Choosing N-representability conditions beyond P, Q and G: 6 electrons in 5 orbitals of the molecule C=NC1CB1C

The molecule C₄H₈BN (SMILES C=NC1CB1C, with its heavy atoms numbered from the left). Bond lengths in Å: C1–N 1.26; C1–H7 1.10. We keep 6 electrons in 5 atom-centred combinations of RHF/6-31G orbitals, and freeze the other 38. They are 1 = sp(C1→H7), 2 = s(H7), 3 = sp(N), 4 = p(C1), 5 = p(N).

H = Σ h_pq E_pq + ½ Σ (pq|rs)(E_pq E_rs − δ_qr E_ps), where E_pq = a_p†a_q + b_p†b_q, and a and b annihilate up and down electrons. Our bounds are for this finite model, defined by these rounded integrals, with h_pq = h_qp, (pq|rs) = (qp|rs) = (rs|pq) and all others zero. All energies are in millihartree.
h11 = −2476, h22 = −1891, h33 = −2650, h44 = −2277, h55 = −2557, h12 = −402, h13 = 106, h14 = −1, h23 = −17, h24 = 1, h25 = 1, h45 = −122
(11|11) = 814, (11|22) = 495, (11|33) = 303, (11|44) = 604, (11|55) = 334, (22|22) = 810, (22|33) = 212, (22|44) = 369, (22|55) = 233, (33|33) = 766, (33|44) = 314, (33|55) = 643, (44|44) = 592, (44|55) = 350, (55|55) = 732
(12|12) = 13, (13|13) = 3, (14|14) = 68, (15|15) = 2, (23|23) = 1, (24|24) = 4, (34|34) = 1, (35|35) = 69, (45|45) = 6
(11|12) = 3, (11|13) = 12, (11|23) = −8, (11|45) = −15, (22|12) = 20, (22|13) = 5, (22|23) = −15, (22|45) = −6, (33|12) = −9, (33|13) = 3, (33|23) = −4, (33|35) = −1, (33|45) = −18, (44|12) = −10, (44|13) = 5, (44|23) = −5, (44|45) = −8, (55|12) = −9, (55|13) = −1, (55|23) = −4, (55|45) = −17
(13|45) = −2, (14|15) = −6, (14|24) = 4, (14|25) = 1, (14|34) = −1, (14|35) = 2, (15|35) = −4, (23|45) = 1, (24|35) = 2, (25|35) = 1, (34|35) = −5

How cheaply can we bound the energy E of the lowest singlet to within 0.07? The variational 2-RDM (two-electron reduced density matrix) lower bound, or bootstrap, is a semidefinite program. Its unknowns are the one- and two-body moments (expectation values), and it minimizes ⟨H⟩ under conditions that the true state meets. The moments that it finds, the minimizer, need not be those of any state. They can be taken real, and averaged over spin rotations. We start with the sum rules ⟨N⟩ = 6, ⟨E_pq N⟩ = 6⟨E_pq⟩ and ⟨S²⟩ = 0, and with ⟨O†O⟩ ≥ 0 for every O that removes two electrons (the P condition), adds two (Q) or moves one (G). At each step we try further conditions, going on to larger ones, up to a limit, if none gains much. We shortlist them by their results, and from that list keep the cheapest that meets the target, or else the cheapest that gains at least two thirds as much as the best.

For orbital 1, say, α1 = a1†a1, β1 = b1†b1, α1′ = 1 − α1, n1 = E11, m1 = 2 − n1, q1 = n1 − 1, S1 is its spin, and s1 projects on single occupation. A configuration lists the number of electrons in each orbital. The upper bound comes from a trial state, here the lowest singlet eigenvector, at −9501.252. Its main configurations, with their weights rounded down, are 11211 38.7%, 20211 16.7%, 02211 10.6%, 11202 9.0%, 11220 8.1%, 20202 4.4%. Numbers are computed in floating point unless they are called proved. Proved bounds are rounded outwards. Unproved energies and gains can be off by 1 in their last digit, as we round them so that they add up. Working uses the printed numbers, an expectation value given without working uses the unrounded moments, and a 0 may be a small number rounded.

Step 1. P, Q and G give −9503.288, which leaves a gap of 2.036. We show a few of the moments, rounded, in units of 10⁻⁴. We mostly pick ones that differ a lot from the trial state's, or that a test below depends on.
moment | meaning | trial state | minimizer
s1 | sp(C1→H7) singly occupied | 5761 | 5804
s2 | s(H7) singly occupied | 5851 | 5894
S1·S4 | spin correlation of sp(C1→H7) and p(C1) | 171 | 252
S2·S5 | spin correlation of s(H7) and p(N) | 162 | 245
E13 | an electron from sp(N) to sp(C1→H7) | −1867 | −1880
E53² | a pair from sp(N) to p(N) | −246 | −284
E21m1 | an electron from sp(C1→H7) to s(H7), times holes in sp(C1→H7) | 4150 | 4130
Against the trial state, the minimizer changes the terms of H that move no electrons by −3.31. Among the others, it saves most on moving an electron from sp(N) to sp(C1→H7) (−0.32), then a pair from sp(N) to p(N) (−0.26), then two electrons from sp(C1→H7) to p(C1) and p(N) (−0.14).

Erdahl's T1 condition is ⟨O†O + OO†⟩ ≥ 0 for any sum O of products of three annihilators. The three-body terms cancel. T2 is like T1, but for products of a creator followed by two annihilators. The negative eigenvalues of the whole T1 matrix, over spin orbitals, add up to −274 in those units, with most weight on products of the orbitals 125 (13%), 124 (10%), 145 (8%) and 245 (8%). Those of T2 add up to −1889, led by 4†12 (5%), 5†12 (4%), 5†45 (4%) and 2†45 (4%).

To find the numbered tests, we scan thousands of simple inequalities at the minimizer, and pick a few that it breaks, favouring short ones with a large estimated gain. For contrast, we sometimes add one that it meets.

(1) The spin of p(C1) can couple to p(N) only while that holds one electron, and S4·S5 is −¾ in a singlet and ¼ in a triplet. So S4·S5 ≥ −¾ s5.
⟨¾ s5 + S4·S5⟩ = ¾(6895) + (−5167) = 4.25, so it holds. The trial state gives 10.6.

(2) X = q1 + q2, the electrons in sp(C1→H7) and s(H7) less 2, takes integer values, so X² ≥ X.
⟨X⟩ = ⟨q1 + q2⟩ = 1157 + (−737) = 420
⟨X²⟩ = ⟨2 − s1 − s2 + 2 q1q2⟩ = 20000 − 5804 − 5894 + 2(−3945) = 412
⟨½X(X − 1)⟩ = ½(412) − ½(420) = −4, which is impossible. The trial state gives 7.1.

(3) This tests the amplitude for moving an electron from sp(C1→H7) to s(H7) with the T1 operators u = a1a2b2, v = a1b1a2 and w = a1a2b3, writing (u,v) for ⟨u†v + vu†⟩.
(u,u) = ⟨α1α2β2 + α1′α2′β2′⟩ = ⟨½ − ½ s2 + ½ q1q2⟩ = 80
(v,v) = ⟨α1β1α2 + α1′β1′α2′⟩ = ⟨½ − ½ s1 + ½ q1q2⟩ = 125
(w,w) = ⟨α1α2β3 + α1′α2′β3′⟩ = ⟨¼ + ¼ q1 + ¼ q2 + ¼ q1q2 − ¼ q1m3 − ¼ q2m3 + ⅓ S1·S2 − ⅓ S1·S3 − ⅓ S2·S3⟩ = 210
(u,v) = ⟨b2†b1 − b2†b1α1 − b2†b1α2⟩ = ⟨−½ E21n2 + ½ E21m1⟩ = −104
(u,w) = ⟨−b2†b3 + b2†b3α1 + b2†b3α2⟩ = ⟨−⅙ E23 + ½ E23n2 + ⅓ E23q1 + ⅙ E13E21⟩ = 13
(v,w) = ⟨b1†b3 − b1†b3α1 − b1†b3α2⟩ = ⟨⅙ E13 − ½ E13n1 − ⅓ E13q2 − ⅙ E23E12⟩ = 7
For O = 9u + 7v − w, (O,O) = 81(80) + 49(125) + 210 + 126(−104) − 18(13) − 14(7) = −621, which is impossible. The trial state gives 262. Mixing in 621/883 ≈ 70% of the trial state would repair it, so alone it can close at most that much of the gap.

T2′ extends T2 by letting each of its two squares add its own single annihilators, on any of the same orbitals, to O. Braces limit O to some orbitals. Three sets in braces give the orbitals for each of O's three factors. Doublet or quartet limits O to that spin. We can ask that a few orbitals have a positive reduced density matrix, with only the electron numbers and spins that the other orbitals can complete. Its higher moments are new unknowns, shared with any other condition on those orbitals.
A condition's cost is its number of Lagrange multipliers: one for an equation or inequality, and r(r + 1)/2 for each spin block with r rows, which makes 1000 for P, Q and G. Its least eigenvalue is that of its matrix at the current minimizer, in the moments' units, with a row for each distinct product of operators. Its gain is the rise in the bound when we add it and solve again. A density matrix has a row for each allowed state. Higher moments are chosen to make the least eigenvalue as large as possible, even where kept conditions share them.
To search for good orbitals for a type of condition, we estimate the gains of many choices, solve with up to three of the most promising, and list the best. Other candidates may just take the orbitals of a numbered test. In all we solve with 12 conditions, and list 8.
condition | cost | least eigenvalue | gain
(3) alone | 1 | – | 0.040
(2) for every choice of orbitals | 10 | – | 0.023
density matrix of {4,5} | 15 | 0.02 | 0.000
density matrix of {1,2} | 15 | −0.93 | 0.025
T1 on {1}{1,2}{2,3} | 16 | −6.5 | 0.068
T1 on {1,2,3} | 37 | −8.1 | 0.201
T2′ on {1}†{4}{5} | 37 | −1.7 | 0.006
quartet T2 on {1,5}†{2,4}{1,3,4,5} | 105 | −11 | 0.949
We keep quartet T2 on {1,5}†{2,4}{1,3,4,5}, and the gap falls to 1.087.

Step 2.
moment | meaning | trial state | minimizer
s2 | s(H7) singly occupied | 5851 | 5868
S2·S4 | spin correlation of s(H7) and p(C1) | −172 | −224
S2·S5 | spin correlation of s(H7) and p(N) | 162 | 208
E13 | an electron from sp(N) to sp(C1→H7) | −1867 | −1900
E13E21 | electrons from sp(N) to sp(C1→H7) and from sp(C1→H7) to s(H7) | −2985 | −3060

The negative eigenvalues of T1 add up to −193, led by 124 (9%), 125 (8%), 145 (7%) and 113 (6%).

(4) This tests the amplitude for moving an electron from sp(C1→H7) to s(H7) with the T1 operators u = a2b2a3, v = a1a2b2 and w = a1b2a3.
(u,u) = ⟨α2β2α3 + α2′β2′α3′⟩ = ⟨½ + ½ q2 − ½ s2 − ½ q2m3⟩ = 1613
(v,v) = ⟨α1α2β2 + α1′α2′β2′⟩ = ⟨½ − ½ s2 + ½ q1q2⟩ = 84
(w,w) = ⟨α1β2α3 + α1′β2′α3′⟩ = ⟨¼ + ¼ q1 + ¼ q2 + ¼ q1q2 − ¼ q1m3 − ¼ q2m3 − ⅓ S1·S2 + ⅓ S1·S3 − ⅓ S2·S3⟩ = 2924
(u,v) = ⟨−a1†a3 + a1†a3α2 + a1†a3β2⟩ = ⟨½ E13q2⟩ = −360
(u,w) = ⟨a2†a1β2 − a2†a1α3′⟩ = ⟨½ E21n2 − ⅙ E21m3 − ⅙ E23E31⟩ = 2176
(v,w) = ⟨a2†a3 − a2†a3α1 − a2†a3β2⟩ = ⟨⅓ E23 − ½ E23n2 − ⅙ E23q1 + ⅙ E13E21⟩ = −497
For O = 9u − 8v − 8w, (O,O) = 81(1613) + 64(84) + 64(2924) − 144(−360) − 144(2176) + 128(−497) = −1955, which is impossible. The trial state gives 1173.

A triangle inequality says that the probabilities of an occupation pattern on three spin orbitals and of its opposite have a nonnegative sum.
We solve with 8 conditions, and list 4.
condition | cost | least eigenvalue | gain
T1 on {2}{1,2}{1,3} | 16 | −10 | 0.096
T1 on {1,2,3} | 37 | −14 | 0.121
density matrix of {1,2,3} | 91 | −1.7 | 0.258
all triangle inequalities | 240 | 1.1 | 0.000
We keep the density matrix of {1,2,3}, and the gap falls to 0.829.

Step 3.
moment | meaning | trial state | minimizer
q1q4 | excess electrons in sp(C1→H7) times excess electrons in p(C1) | −236 | −256
S1·S4 | spin correlation of sp(C1→H7) and p(C1) | 171 | 218
S1·S5 | spin correlation of sp(C1→H7) and p(N) | −182 | −225
E13 | an electron from sp(N) to sp(C1→H7) | −1867 | −1886
E23 | an electron from sp(N) to s(H7) | 2059 | 2075

The negative eigenvalues of T1 add up to −168, led by 124 (17%), 125 (10%), 145 (10%) and 245 (8%). Those of T2 add up to −1060, led by 5†24 (5%), 4†15 (5%), 4†45 (5%) and 1†24 (4%).

(5) This tests the amplitude for moving two electrons from s(H7) and p(C1) to sp(C1→H7) and p(N) with the T1 operators u = b1a4a5, v = b2a4a5, w = a2a4b4 and x = a1b4a5.
(u,u) = ⟨β1α4α5 + β1′α4′α5′⟩ = ⟨¼ + ¼ q1q4 + ¼ q1q5 + ¼ q4q5 − ⅓ S1·S4 − ⅓ S1·S5 + ⅓ S4·S5⟩ = 12
(v,v) = ⟨β2α4α5 + β2′α4′α5′⟩ = ⟨¼ + ¼ q2q4 + ¼ q2q5 + ¼ q4q5 − ⅓ S2·S4 − ⅓ S2·S5 + ⅓ S4·S5⟩ = 14
(w,w) = ⟨α2α4β4 + α2′α4′β4′⟩ = ⟨½ − ½ s4 + ½ q2q4⟩ = 1631
(x,x) = ⟨α1β4α5 + α1′β4′α5′⟩ = ⟨¼ + ¼ q1q4 + ¼ q1q5 + ¼ q4q5 − ⅓ S1·S4 + ⅓ S1·S5 − ⅓ S4·S5⟩ = 3300
(u,v) = ⟨−b2†b1 + b2†b1α4 + b2†b1α5⟩ = ⟨⅙ E21 + ⅓ E21q4 + ⅓ E21q5 + ⅙ E41E24 + ⅙ E51E25⟩ = 6
(u,w) = ⟨−a5†b1†b4a2⟩ = ⟨−⅙ E12E54 − ⅓ E52E14⟩ = −79
(u,x) = ⟨−a1†b4†b1a4⟩ = ⟨⅔ S1·S4⟩ = 146
(v,w) = ⟨−a5†b2†b4a2⟩ = ⟨−⅙ E54 − ⅙ E54q2 − ⅓ E24E52⟩ = −2
(v,x) = ⟨−a4†b2†b4a1⟩ = ⟨−⅙ E21 − ⅙ E21q4 − ⅓ E41E24⟩ = −17
(w,x) = ⟨−a1†a5†a4a2⟩ = ⟨−⅙ E12E54 + ⅙ E52E14⟩ = −2258
For O = 20u − 12v − 6w − 5x, (O,O) = 400(12) + 144(14) + 36(1631) + 25(3300) − 480(6) − 240(−79) − 200(146) + 144(−2) + 120(−17) + 60(−2258) = −2896, which is impossible. The trial state gives 3504. So alone it can close at most 2896/6400 ≈ 45% of the gap.

We solve with 10 conditions, and list 6.
condition | cost | least eigenvalue | gain
(5) alone | 1 | – | 0.046
(5) with any coefficients | 10 | −4.6 | 0.050
T1 on {1,2,3} | 37 | 0.67 | 0.000
density matrix of {1,4,5} | 91 | −1.1 | 0.385
T2′ on {4,5}†{1}{4,5} | 115 | −2.1 | 0.008
all triangle inequalities | 240 | 1.5 | 0.000
The last addition has cut the gain of T1 on {1,2,3} from 0.121 to 0.000. We keep the density matrix of {1,4,5}, and the gap falls to 0.444.

Step 4.
moment | meaning | trial state | minimizer
q1q4 | excess electrons in sp(C1→H7) times excess electrons in p(C1) | −236 | −257
S3·S4 | spin correlation of sp(N) and p(C1) | −9 | −19
S3·S5 | spin correlation of sp(N) and p(N) | 9 | 16
E13 | an electron from sp(N) to sp(C1→H7) | −1867 | −1879
E41² | a pair from sp(C1→H7) to p(C1) | −78 | −108
Against the trial state, the minimizer changes the terms of H that move no electrons by −0.66. Among the others, it saves most on moving an electron from sp(N) to sp(C1→H7) (−0.25), then a pair from sp(C1→H7) to p(C1) (−0.20), then an electron from sp(N) to s(H7) (−0.13).

The negative eigenvalues of T1 add up to −106, led by 124 (13%), 125 (11%), 245 (8%) and 224 (7%). Those of T2 add up to −710, led by 5†24 (5%), 5†45 (5%), 4†45 (5%) and 4†15 (4%).

We solve with 13 conditions, and list 6.
condition | cost | least eigenvalue | gain
(5) with any coefficients | 10 | 2.0 | 0.000
T1 on {1,2,3} | 37 | 0.74 | 0.000
quartet T2 on {1,2,4,5}†{1,5}{2,5} | 78 | −4.0 | 0.063
density matrix of {1,2,4} | 91 | −0.52 | 0.167
quartet T2 on {1,2,4}†{1,4,5}{2,4,5} | 171 | −11 | 0.073
T1 on {1,2,4,5} | 220 | −6.7 | 0.016
We keep the density matrix of {1,2,4}, and the gap falls to 0.277.

Step 5.
moment | meaning | trial state | minimizer
S2·S5 | spin correlation of s(H7) and p(N) | 162 | 154
S3·S4 | spin correlation of sp(N) and p(C1) | −9 | −16
S3·S5 | spin correlation of sp(N) and p(N) | 9 | 14
E13 | an electron from sp(N) to sp(C1→H7) | −1867 | −1876
E23 | an electron from sp(N) to s(H7) | 2059 | 2068

The negative eigenvalues of T1 add up to −50, led by 124 (9%), 455 (9%), 224 (7%) and 445 (6%). Those of T2 add up to −262, led by 5†12 (6%), 1†24 (4%), 4†12 (4%) and 2†15 (4%).

We solve with 15 conditions, and list 8.
condition | cost | least eigenvalue | gain
density matrix of {1,3,5} | 91 | 0 | 0.009
quartet T2 on {1,2,4}†{1,4,5}{2,4,5} | 171 | −2.6 | 0.004
T1 on {1,3,4,5} | 220 | −0.68 | 0.005
density matrices of {1,2,5}, {1,3,4} and {1,3,5} | 273 | −0.02 | 0.015
quartet T2 on {2,3,4,5}†{1,4,5}{2,4,5} | 300 | −2.3 | 0.016
T2′ on {1,2,3} | 606 | 0.54 | 0.000
quartet T2 on {2,3,4,5}†{1,4,5}{2,3,4,5} | 666 | −3.1 | 0.046
all of T1 | 875 | −7.3 | 0.093
We keep all of T1, and the gap falls to 0.184.

Step 6. The unit is now 10⁻⁵.
moment | meaning | trial state | minimizer
m3 | holes in sp(N) | 4372 | 4425
q1q4 | excess electrons in sp(C1→H7) times excess electrons in p(C1) | −2359 | −2460
S2·S3 | spin correlation of s(H7) and sp(N) | −1880 | −1907
E13 | an electron from sp(N) to sp(C1→H7) | −18675 | −18738
E23 | an electron from sp(N) to s(H7) | 20590 | 20646

The negative eigenvalues of T2 add up to −652, led by 5†44 (7%), 5†45 (6%), 4†55 (6%) and 4†35 (5%).

We solve with 6 conditions, and list 4.
condition | cost | least eigenvalue | gain
all triangle inequalities | 240 | 37 | 0.000
density matrix of {2,3,4,5} | 475 | −2.4 | 0.149
quartet T2 on {2,3,4,5}†{1,4,5}{2,3,4,5} | 666 | −14 | 0.043
T2′ on {1,3,4,5}†{1,5}{1,4,5} | 898 | −9.7 | 0.028
We keep the density matrix of {2,3,4,5}, and the gap falls to 0.035.

These six additions cost 1728, and meet the target. Leaving out each addition in turn would lose 0.000, 0.010, 0.000, 0.018, 0.022 and 0.149. So all of T1, the costliest that the target can spare, could now be dropped, which would save 875 and leave a gap of 0.057. For comparison, P, Q and G would leave 0.262 with all of T1 at a cost of 875, or 0.009 with all of T2′ at a cost of 10455.

For the conditions that we kept, the Lagrange multipliers write H as a constant plus terms with nonnegative expectation values (a sum-of-squares certificate, too long to print). Rounding them and the trial state, checking in exact arithmetic and rounding the result outwards proves −9501.287 ≤ E ≤ −9501.251.
Evaluating the certificate in the trial state shows where the remaining gap is, rounded so as to add up: 0.002 in P, 0.006 in Q, 0.018 in G, 0.001 in the density matrix of {1,2,3}, 0.001 in the density matrix of {1,2,4}, 0.006 in all of T1 and 0.001 in the density matrix of {2,3,4,5}. The other conditions have under 0.001 each.